Bosons with frustrated hopping on the face-centred cubic lattice at fixed chemical potential: moment bootstrap

Each site of the infinite face-centred cubic lattice holds any number of bosons, n = b†b. A site has 12 neighbours.
H = Σ_⟨ij⟩ (b_i†b_j + h.c.) + 8 Σ n_i(n_i − 1) − 5 Σ n_i.
Bound e, the lowest energy per site over all particle numbers.

Bounds and proved ranges are rounded outwards (lower ends down, upper ends up). Gaps come from the rounded bounds.

For a first lower bound, dropping (b_i + b_j)†(b_i + b_j) ≥ 0 from every bond leaves 8n(n − 1) − 17n on each site. For n = 0, 1, 2, … this convex function starts 0, −17, −18, −3, 28, so e ≥ −18.

Trial states give the upper bounds −5.34 from a mean-field product with ⟨n⟩ = 0.96 and |⟨b⟩| = 0.66; −5.46 from a product of clusters of 4 sites.

The bootstrap works with the moments of a large periodic lattice's ground state, which stays a ground state when averaged over the space group, complex conjugation and the global phase. Let 1 be a neighbour of site 0, and average over the choices. Then
e = −5⟨n⟩ + 8⟨b†²b²⟩ + 12⟨b₀†b₁⟩.
Minimizing this under constraints that the ground state obeys gives a lower bound. For any operators O, the matrix ⟨O†O′⟩ is positive (positivity), and ⟨[H, O]⟩ = 0 (stationarity). As no O can lower the energy, the matrix G(O, O′) = ½⟨O†[H, O′] + O′†[H, O]⟩ is positive too (stability). For example,
G(b, b) = 5⟨n⟩ − 16⟨b†²b²⟩ − 12⟨b₀†b₁⟩
G(b†, b†) = −5 + 27⟨n⟩ + 16⟨b†²b²⟩ + 12⟨b₀†b₁⟩
G(n, n) = −12⟨b₀†b₁⟩
G(b², b²) = −6⟨b†²b²⟩ − 32⟨b†³b³⟩ − 24⟨b₀†²b₀b₁⟩
G(b†b², b†b²) = −11⟨b†²b²⟩ − 43⟨b†³b³⟩ − 16⟨b†⁴b⁴⟩ − 24⟨b₀†²b₀b₁⟩ − 12⟨b₀†³b₀²b₁⟩
G(b†², b†²) = 12 + 216⟨n⟩ + 198⟨b†²b²⟩ + 32⟨b†³b³⟩ + 48⟨b₀†b₁⟩ + 24⟨b₀†²b₀b₁⟩
G(b, b†b²) = −11⟨b†²b²⟩ − 16⟨b†³b³⟩ − 12⟨b₀†²b₀b₁⟩

The first rung is positivity for the operators 1, b₀², b₀³, and b, b† and n on site 0 and its 12 neighbours. Later rungs add stationarity and stability, which grow with the moments in use, and these groups of operators with their adjoints (not counting any that the first rung has):
hops (24 operators): b_i†b_j, n_j on bonds at site 0
cubics (122 operators): b_i, n_i b_i, n_i b_j, b_i†b_j² on the hops' bonds
pairs (49 operators): b_i², b_i b_j there
quartics (73 operators): b_i†²b_i², b_i†²b_i b_j, n_i n_j there
integers: ⟨O†(n₀ − m)(n₀ − m − 1)O′⟩ is positive, for m = 0…3 and O of degree 2 or less
Each dual certificate is checked in interval arithmetic. Its residual is controlled by a priori bounds ⟨b†ᵏbᵏ⟩ ≤ 2.1, 2.2, 2.3, 3.0, … for k = 1, 2, …, which follow from G(bᵏ, bᵏ) ≥ 0.

Each row keeps the earlier constraints. Where there was a choice, the first column shows the gap that each candidate would leave, and the best was taken. Gaps to −5.46 are relative to the size of the best trial state's hopping energy, which is 1.70.
gap if added | added | moments | largest matrix | e ≥ | gap | seconds (other candidates excluded)
– | first rung | 11 | 14 | −9.04 | 211% | 0.02
– | stationarity and stability | 19 | 14 | −9.04 | 211% | 0.03
hops 108%, cubics 111%, pairs 211%, quartics 209%, integers 209% | hops | 117 | 38 | −7.30 | 108% | 0.1
cubics 82%, pairs 100%, quartics 73%, integers 108%* | quartics | 320 | 111 | −6.70 | 73% | 2
cubics 65%, pairs 73%, integers 71% | cubics | 913 | 111 | −6.57 | 65% | 14
pairs 65%, integers 64% | integers | 913 | 111 | −6.55 | 64% | 13
– | pairs | 913 | 111 | −6.55 | 64% | 16
The last rung has 40 stationarity equations. Its gap is 111% without stability, 82%* without quartics, 74% without hops, 70% without cubics, 65% without integers, 65% without stationarity and still 64% without pairs. An asterisk means that the solver stalled short of the optimum, and the entry is the best that was certified with those constraints or some of them.

Some optimal moments of the first and last rungs follow. They are uncertified, and quantities at an optimum use their unrounded values. Extremizing a moment on the last rung, with the energy held below the best trial state's, proves a range for it. A dash marks a first-rung moment that isn't in e, or a range that wasn't calculated.
moment | first rung | last rung | proved range
⟨n⟩ | 1.06 | 0.98 | 0.76 to 1.13
⟨b†²b²⟩ | 0.07 | 0.13 | 0.02 to 0.34
⟨b₀†b₁⟩ | −0.35 | −0.22 | −0.27 to −0.06
⟨n₀n₁⟩ | – | 0.952 | –
⟨b†³b³⟩ | – | 0.005 | –
At the last optimum, G(b, b†b²)² ≤ G(b, b) G(b†b², b†b²) reads 0.205² ≤ 5.48 × 1.07. The bounds leave open whether the density is exactly 1. In all, −6.55 ≤ e ≤ −5.46. Fitted to the last rung's moments, the operator A ≈ b₀ + 1.39n₀b₀ + 0.22 Σ_j b_j + 0.015n₀ Σ_j b_j + 0.41 Σ_j n_j b_j has ⟨A†A⟩ = 0.000051 before rounding, against 0.98 for its first term alone, so its square is a nearly tight constraint.

With stationarity, stability, hops, quartics and cubics added, at other chemical potentials:
coefficient of Σ n | e ≥ | trial state's e | ⟨n⟩
3 | −0.36 | −0.09 | 0.09 to 0.61
−1 | −2.88 | −2.01 | 0.46 to 1.04
−9 | −10.69 | −9.63 | 0.86 to 1.47
−13 | −16.10 | −14.68 | 1.06 to 1.83